Effective mass along ∇x from the ground state's density, in a square lattice with plane group p4gm

In the infinite continuum, H = −∇² + (∇²√ρ)/√ρ has ground state √ρ, where

ρ = 1 + 0.6 C₁
C₁ = sin 2x sin y − sin x sin 2y

For small k along ∇x the lowest band is φ|k|². Bound φ = m/m*, which is also a mean-field condensate's superfluid fraction at this density.

Bounds are rounded outwards (lower ones down, upper ones up). Percentages come from the printed numbers.

For periodic u, the state √ρ exp(iκ(x + u)) has energy κ²J, where J = ⟨ρ|∇(x + u)|²⟩ is a mean over the cell. The best u is exact to order κ², so φ = min J. Subdividing the cell proves 0.07 ≤ ρ ≤ 1.93, so φ ≥ 0.07. By Cauchy–Schwarz, any conserved current also gives a lower bound. A uniform one gives φ ≥ 1/⟨1/ρ⟩ ≥ 0.69, and straight streamlines (Leggett) the mean of each line's harmonic mean, φ ≥ 0.73. At fixed x, ρ averages to 1, so no u(x) improves on φ ≤ 1.

Any u has a residual r = ∇·ρ∇(x + u), and correcting it would lower J by exactly ⟨r (−∇·ρ∇)⁻¹ r⟩. Replacing ρ there by its extremes puts the minimum between J − R/0.07 and J − R/1.93, where R = ⟨r (−∇²)⁻¹ r⟩. These ten waves are needed, with −∇²f = tf:

wave | t | mean square
f₁ = cos 2x sin y | 5 | 1/4
f₂ = cos x sin 2y | 5 | 1/4
f₃ = sin x cos y | 2 | 1/4
f₄ = sin 2x | 4 | 1/2
f₅ = sin 3x cos y | 10 | 1/4
f₆ = sin x cos 3y | 10 | 1/4
f₇ = sin 4x | 16 | 1/2
f₈ = sin 3x cos 3y | 18 | 1/4
f₉ = sin 4x cos 2y | 20 | 1/4
f₁₀ = sin 2x cos 4y | 20 | 1/4

∇x·∇C₁ = 2 f₁ − f₂. So u = 0 has r = 1.2 f₁ − 0.6 f₂ and R = 1.2²×(1/4)/5 + 0.6²×(1/4)/5 ≈ 0.09000, giving −0.29 ≤ φ ≤ 0.96, which gains nothing from below. Next vary u in f₁ and f₂.

−∇·(C₁∇f₁) = (1/4) f₃ − (5/4) f₅ − (5/4) f₆ + 2 f₇ + (9/4) f₈ − (5/2) f₉
−∇·(C₁∇f₂) = (1/4) f₃ − (1/2) f₄ + (5/4) f₅ − (5/4) f₆ − (9/4) f₈ + (5/2) f₁₀

With coefficients c₁ and c₂, J = 1 − 0.6 c₁ + 0.3 c₂ + 1.25 c₁² + 1.25 c₂². Near its minimum, u = 0.24 f₁ − 0.12 f₂ has J ≈ 0.910 and
r = −0.018 f₃ − 0.036 f₄ + 0.27 f₅ + 0.09 f₆ − 0.288 f₇ − 0.486 f₈ + 0.36 f₉ + 0.18 f₁₀.
Then R ≈ 0.0101 (its largest parts being 32% from f₈, 26% from f₇ and 18% from f₅), so 0.76 ≤ φ ≤ 0.91. The best u has the symmetry of ∇x·∇ρ, and all such waves up to a cutoff give:

symmetrized waves in u | J ≤ | φ ≥ | φ ≤ | width/(1 − φ) | time
5 with t ≤ 5 | 0.91 | 0.76 | 0.91 | 142% | 0.5 ms
11 with t ≤ 13 | 0.91 | 0.78 | 0.91 | 123% | 0.3 ms
25 with t ≤ 32 | 0.897 | 0.878 | 0.897 | 18% | 0.5 ms
56 with t ≤ 72 | 0.8948 | 0.8921 | 0.8947 | 2.5% | 0.6 ms
124 with t ≤ 157 | 0.89435 | 0.89410 | 0.89434 | 0.23% | 0.9 ms
273 with t ≤ 346 | 0.894304 | 0.894292 | 0.894304 | 0.011% | 7 ms
447 with t ≤ 569 | 0.89430161 | 0.89430085 | 0.89430159 | 0.00070% | 14 ms

So 1.11819101 ≤ m*/m ≤ 1.11819194. Second order in ρ − 1 gives 1 − 0.09000, which is provably too high, by about 15% of 1 − φ.

Changing the modulation gives:

ρ | second order | certified φ
1 + 0.3 C₁ | 0.978 | [0.976, 0.977]